Testing the harmonic approximation for a particle on the 3-sphere

(a) A particle on the unit 3-sphere has H = −∇² + V with V = 4 cos θ − 2 cos²θ + cos³θ (ħ²/2m = 1), where θ is the angle from a pole. E₀ is its lowest energy. Let C be the estimate of E₀ from the harmonic approximation at the minimum of V. Prove or refute the claim E₀ ≥ C.
(b) As in (a), with V = 6 cos θ − 2 cos²θ + cos³θ.
(c) As in (a), with V = 16 cos θ − 2 cos²θ + cos³θ.

Bounds are rounded outwards (lower ones down, upper ones up), and in the proof C is rounded towards E₀. Gaps and percentages come from the rounded numbers as printed.

(a) The ground state has no node, so work among functions of θ alone. Here ∇²ψ = ψ″ + 2ψ′ cot θ, with weight sin²θ. With c = cos θ ∈ [−1, 1], V = c³ − 2c² + 4c.

V is least at θ = π, where V ≈ −7 + (11/2)(π − θ)², a 3-dimensional oscillator. So C = −7 + 3√(11/2) = 3√22/2 − 7 > 0.03.

Take ψ = 1 − c, so that ψ′ = sin θ. Averaging over the normalized measure, ⟨cⁿ⁺²⟩/⟨cⁿ⟩ = (n + 1)/(n + 4) and odd moments vanish, so ⟨c²⟩ = 1/4 and ⟨c⁴⟩ = 1/8. Then
  norm = ⟨c² − 2c + 1⟩ = 1/4 + 1 = 5/4
  kinetic = ⟨−c² + 1⟩ = −1/4 + 1 = 3/4
  potential = ⟨c⁵ − 4c⁴ + 9c³ − 10c² + 4c⟩ = −1/2 − 5/2 = −3
and E₀ ≤ (3/4 − 3)/(5/4) = −9/5 = −1.8. That is less than C, so the claim is false.

A valid lower bound. For real W(θ), integrating ‖ψ′ + Wψ‖² by parts gives H = A†A + U, with A = d/dθ + W and U = V + div W − W², where div W = W′ + 2W cot θ. As A†A ≥ 0, E₀ ≥ inf U, and a number lies under U if the difference can be written with no negative term. With W = a sin θ, U = c³ + (a² − 2)c² + (3a + 4)c − a², and inf U is largest near a = −1.52. For W = −(23/15) sin θ,
  div W = −23c/5 and W² = 529/225 − 529c²/225
  U = c³ + 79c²/225 − 3c/5 − 529/225
  U + 5/2 = c³ + 79c²/225 − 3c/5 + 67/450 = (c − 1/3)²(c + 229/225) + (29/810 − 22c/675) ≥ 0
so E₀ ≥ −5/2 = −2.5.

So −2.50 ≤ E₀ ≤ −1.80, a gap of 15% of the zero-point energy (4.82). Numerically (uncertified) E₀ ≈ −2.184. On the same scale the lower bound misses it by 6.6%, and the upper by 8.0%. C ≈ 0.036 lies above the numerical E₀ by 46% of that scale.

(b) With c = cos θ ∈ [−1, 1], V = c³ − 2c² + 6c.

V is least at θ = π, where V ≈ −9 + (13/2)(π − θ)², a 3-dimensional oscillator. So C = −9 + 3√(13/2) = 3√26/2 − 9 > −1.352.

Take ψ = 1 − c, so that ψ′ = sin θ. Averaging over the normalized measure, ⟨cⁿ⁺²⟩/⟨cⁿ⟩ = (n + 1)/(n + 4) and odd moments vanish, so ⟨c²⟩ = 1/4 and ⟨c⁴⟩ = 1/8. Then
  norm = ⟨c² − 2c + 1⟩ = 1/4 + 1 = 5/4
  kinetic = ⟨−c² + 1⟩ = −1/4 + 1 = 3/4
  potential = ⟨c⁵ − 4c⁴ + 11c³ − 14c² + 6c⟩ = −1/2 − 7/2 = −4
and E₀ ≤ (3/4 − 4)/(5/4) = −13/5 = −2.6. That is less than C, so the claim is false.

A valid lower bound. With W = (bc² + a) sin θ, U = b²c⁶ + (2ab − b²)c⁴ + (5b + 1)c³ + (a² − 2ab − 2)c² + (3a − 2b + 6)c − a², and inf U is largest near a = −1.82 and b = −0.0442. For W = (−c²/20 − 29/16) sin θ,
  div W = −c³/4 − 427c/80 and W² = −c⁶/400 − 143c⁴/800 − 3973c²/1280 + 841/256
  U = c⁶/400 + 143c⁴/800 + 3c³/4 + 1413c²/1280 + 53c/80 − 841/256
  U + 1713/500 = (c + 1/2)²[(1/400)c²(c − 1/2)² + (c + 1)(9c/50 + 39/100) + 1413/77600] + (125/1552)(c + 347/500)² ≥ 0
so E₀ ≥ −1713/500 = −3.426.

So −3.426 ≤ E₀ ≤ −2.600, a gap of 15% of the zero-point energy (5.60). Numerically (uncertified) E₀ ≈ −3.3987. On the same scale the lower bound misses it by 0.49%, and the upper by 14%. C ≈ −1.3515 lies above the numerical E₀ by 37% of that scale.

(c) With c = cos θ ∈ [−1, 1], V = c³ − 2c² + 16c.

V is least at θ = π, where V ≈ −19 + (23/2)(π − θ)², a 3-dimensional oscillator. So C = −19 + 3√(23/2) = 3√46/2 − 19 > −8.83.

Take ψ = 1 − 5c + 5c², so that ψ′ = (5 − 10c) sin θ. Averaging over the normalized measure, ⟨cⁿ⁺²⟩/⟨cⁿ⟩ = (n + 1)/(n + 4) and odd moments vanish, so ⟨c²⟩ = 1/4, ⟨c⁴⟩ = 1/8 and ⟨c⁶⟩ = 5/64. Then
  norm = ⟨25c⁴ − 50c³ + 35c² − 10c + 1⟩ = 25/8 + 35/4 + 1 = 103/8
  kinetic = ⟨−100c⁴ + 100c³ + 75c² − 100c + 25⟩ = −25/2 + 75/4 + 25 = 125/4
  potential = ⟨25c⁷ − 100c⁶ + 535c⁵ − 880c⁴ + 581c³ − 162c² + 16c⟩ = −125/16 − 110 − 81/2 = −2533/16
and E₀ ≤ (125/4 − 2533/16)/(103/8) = −2033/206 < −9.86. That is less than C, so the claim is false.

A valid lower bound. With W = (bc + a) sin θ, U = b²c⁴ + (2ab + 1)c³ + (a² − b² + 4b − 2)c² + (−2ab + 3a + 16)c − a² − b, and inf U is largest near a = −3.13 and b = −0.318. For W = (−8c/25 − 313/100) sin θ,
  div W = −32c²/25 − 939c/100 + 8/25 and W² = −64c⁴/625 − 1252c³/625 − 19389c²/2000 + 1252c/625 + 97969/10000
  U = 64c⁴/625 + 1877c³/625 + 12829c²/2000 + 11517c/2500 − 94769/10000
  U + 1057/100 = (c + 1)[(c + 5/8)²(64c/625 + 1733/625) + (77c/10000 + 399/40000)] ≥ 0
so E₀ ≥ −1057/100 = −10.57.

So −10.57 ≤ E₀ ≤ −9.86, a gap of 8.4% of the zero-point energy (8.47). Numerically (uncertified) E₀ ≈ −10.532. On the same scale the lower bound misses it by 0.45%, and the upper by 7.9%. C ≈ −8.827 lies above the numerical E₀ by 20% of that scale.